The order of the low levels of He₃⁴⁺ (isosceles triangle with apex angle 90°, R = 0.8 bohr)

Two electrons move in the continuum around fixed nuclei: He(1) and He(3) are each a distance R from He(2), at an angle of 90°, where R = 0.8. In atomic units Ĥ = h₁ + h₂ + 1/r₁₂, with h = −∇²/2 − 2/r_He(1) − 2/r_He(2) − 2/r_He(3). Energies omit the nuclear repulsion, 2·4/0.8 + 4/1.131 ≈ 13.54. The point group is C2v, with He(1) at (0, 0.57, −0.19), He(2) at (0, 0, 0.38) and He(3) at (0, −0.57, −0.19). Levels are numbered 1¹A₁, 2¹A₁, … in each sector. How much of their order can be proved?

Bounds are rounded outwards (lower ones down, upper ones up). Gaps come from the printed numbers.

The states of h below −0.83 are counted by the eigenvalues above 1 of its Birman–Schwinger kernel. Expanding that in 1950 Sturmians, with a bound on the rest, shows that eigenvalue number 31 is at most 0.963, so there are only 30: 13×a₁ + 7×b₂ + 7×b₁ + 3×a₂. Gaussian orbitals |i⟩ approximate those, and 5×a₁ + 2×b₂ + a₂ + 2×b₁ more allow for correlation. Bounds on their residuals prove h ≥ Σ eᵢ|i⟩⟨i| − 0.83(1 − P), where P projects on all 40. These are the main ones used below, with their radius about the centre of charge, their mean inverse distance from each kind of centre (which shows where they sit) and their e:

orbital | √⟨r²⟩ | ⟨1/r_He(1)⟩ | ⟨1/r_He(2)⟩ | e
1a₁ | 0.672 | 1.57 | 2.04 | −7.368
1b₂ | 0.946 | 1.67 | 1.14 | −4.863
2a₁ | 1.02 | 1.16 | 1.57 | −4.103
1b₁ | 1.23 | 0.92 | 1.00 | −3.391
3a₁ | 1.7 | 0.73 | 0.86 | −2.776
4a₁ | 1.7 | 0.82 | 0.72 | −2.220
2b₂ | 1.9 | 0.71 | 0.71 | −2.121
1a₂ | 1.9 | 0.65 | 0.62 | −1.981
3b₂ | 2.2 | 0.64 | 0.56 | −1.973

Without repulsion a configuration has its bare energy, the sum of its e. A state with an electron outside P is only known to lie above −7.368 − 0.83 = −8.198, a ceiling on every bound from these orbitals. Bazley's projection restores part of the repulsion: by Cauchy–Schwarz, 1/r₁₂ is at least the operator that is (Q r₁₂ Q)⁻¹ on a set Q of configurations and 0 elsewhere, so that replacement lowers every level. Here Q holds all 1600 products, and the true Ĥ in the same space gives upper bounds (18 s). Each gap is relative to the level's distance below the one-electron ion at −7.364.

level | leading configuration (uncertified) | its bare energy | lower | upper | gap
1¹A₁ | (1a₁)² 98% | −7.368 − 7.368 = −14.736 | −13.387 | −13.308 | 1.3%
1³B₂ | 1a₁ 1b₂ over 99% | −7.368 − 4.863 = −12.231 | −11.344 | −11.320 | 0.61%
1¹B₂ | 1a₁ 1b₂ 97% | −7.368 − 4.863 = −12.231 | −10.944 | −10.847 | 2.8%
1³A₁ | 1a₁ 2a₁ 99% | −7.368 − 4.103 = −11.471 | −10.588 | −10.565 | 0.72%
2¹A₁ | 1a₁ 2a₁ 95% | −7.368 − 4.103 = −11.471 | −10.300 | −10.223 | 2.7%
1³B₁ | 1a₁ 1b₁ 98% | −7.368 − 3.391 = −10.759 | −9.955 | −9.937 | 0.70%
1¹B₁ | 1a₁ 1b₁ 96% | −7.368 − 3.391 = −10.759 | −9.819 | −9.773 | 1.9%
2³A₁ | 1a₁ 3a₁ 98% | −7.368 − 2.776 = −10.144 | −9.508 | −9.495 | 0.61%
3¹A₁ | 1a₁ 3a₁ 94% | −7.368 − 2.776 = −10.144 | −9.421 | −9.382 | 1.9%
4¹A₁ | 1a₁ 4a₁ 79% | −7.368 − 2.220 = −9.588 | −8.986 | −8.958 | 1.8%
3³A₁ | 1a₁ 4a₁ 94% | −7.368 − 2.220 = −9.588 | −8.961 | −8.932 | 1.8%
2³B₂ | 1a₁ 2b₂ 74% | −7.368 − 2.121 = −9.489 | −8.909 | −8.887 | 1.4%
2¹B₂ | 1a₁ 2b₂ 87% | −7.368 − 2.121 = −9.489 | −8.895 | −8.865 | 2.0%
3³B₂ | 1a₁ 3b₂ 74% | −7.368 − 1.973 = −9.341 | −8.821 | −8.799 | 1.5%
3¹B₂ | 1a₁ 3b₂ 86% | −7.368 − 1.973 = −9.341 | −8.797 | −8.765 | 2.3%
1³A₂ | 1a₁ 1a₂ 95% | −7.368 − 1.981 = −9.349 | −8.785 | −8.760 | 1.8%
1¹A₂ | 1a₁ 1a₂ 94% | −7.368 − 1.981 = −9.349 | −8.780 | −8.752 | 2.0%

The same calculation puts every other level at −8.728 or above, so exactly 9·1 + 8·3 = 33 states lie lower, counting each level's spin and spatial degeneracy. The proved order is 1¹A₁ < 1³B₂ < 1¹B₂ < 1³A₁ < 2¹A₁ < 1³B₁ < 1¹B₁ < 2³A₁ < 3¹A₁ < {4¹A₁, 3³A₁} < {2³B₂, 2¹B₂} < 3³B₂ < {3¹B₂, 1³A₂, 1¹A₂}, with overlapping enclosures in braces.

Separate Temple–Lehmann bounds with correlated Gaussians narrow 1¹A₁ to [−13.3138090, −13.3137980], 1³B₂ to [−11.3216533, −11.3216375], 1¹B₂ to [−10.8558685, −10.8558308], 2³B₂ to [−8.8941, −8.8925] and 3³B₂ to [−8.8073, −8.8049].

Where one configuration makes up at least half of both a triplet and a singlet of the same symmetry, the best of these enclosures test Hund's rule. The means are those of the pure configuration in each spin:

configuration | levels | ⟨r₁₂⟩ | ⟨1/r₁₂⟩ | singlet − triplet | lower level
1a₁ 1b₂ | 1³B₂, 1¹B₂ | 1.24, 0.897 | 0.922, 1.48 | [0.4657690, 0.4658225] | triplet
1a₁ 2a₁ | 1³A₁, 2¹A₁ | 1.25, 0.997 | 0.926, 1.36 | [0.265, 0.365] | triplet
1a₁ 1b₁ | 1³B₁, 1¹B₁ | 1.38, 1.21 | 0.848, 1.07 | [0.118, 0.182] | triplet
1a₁ 3a₁ | 2³A₁, 3¹A₁ | 1.73, 1.68 | 0.674, 0.827 | [0.074, 0.126] | triplet
1a₁ 4a₁ | 3³A₁, 4¹A₁ | 1.73, 1.72 | 0.690, 0.757 | [−0.054, 0.003] | undecided
1a₁ 2b₂ | 2³B₂, 2¹B₂ | 1.82, 1.81 | 0.653, 0.702 | [−0.0025, 0.0291] | undecided
1a₁ 3b₂ | 3³B₂, 3¹B₂ | 2.21, 2.19 | 0.544, 0.606 | [0.0079, 0.0423] | triplet
1a₁ 1a₂ | 1³A₂, 1¹A₂ | 1.89, 1.88 | 0.622, 0.652 | [−0.020, 0.033] | undecided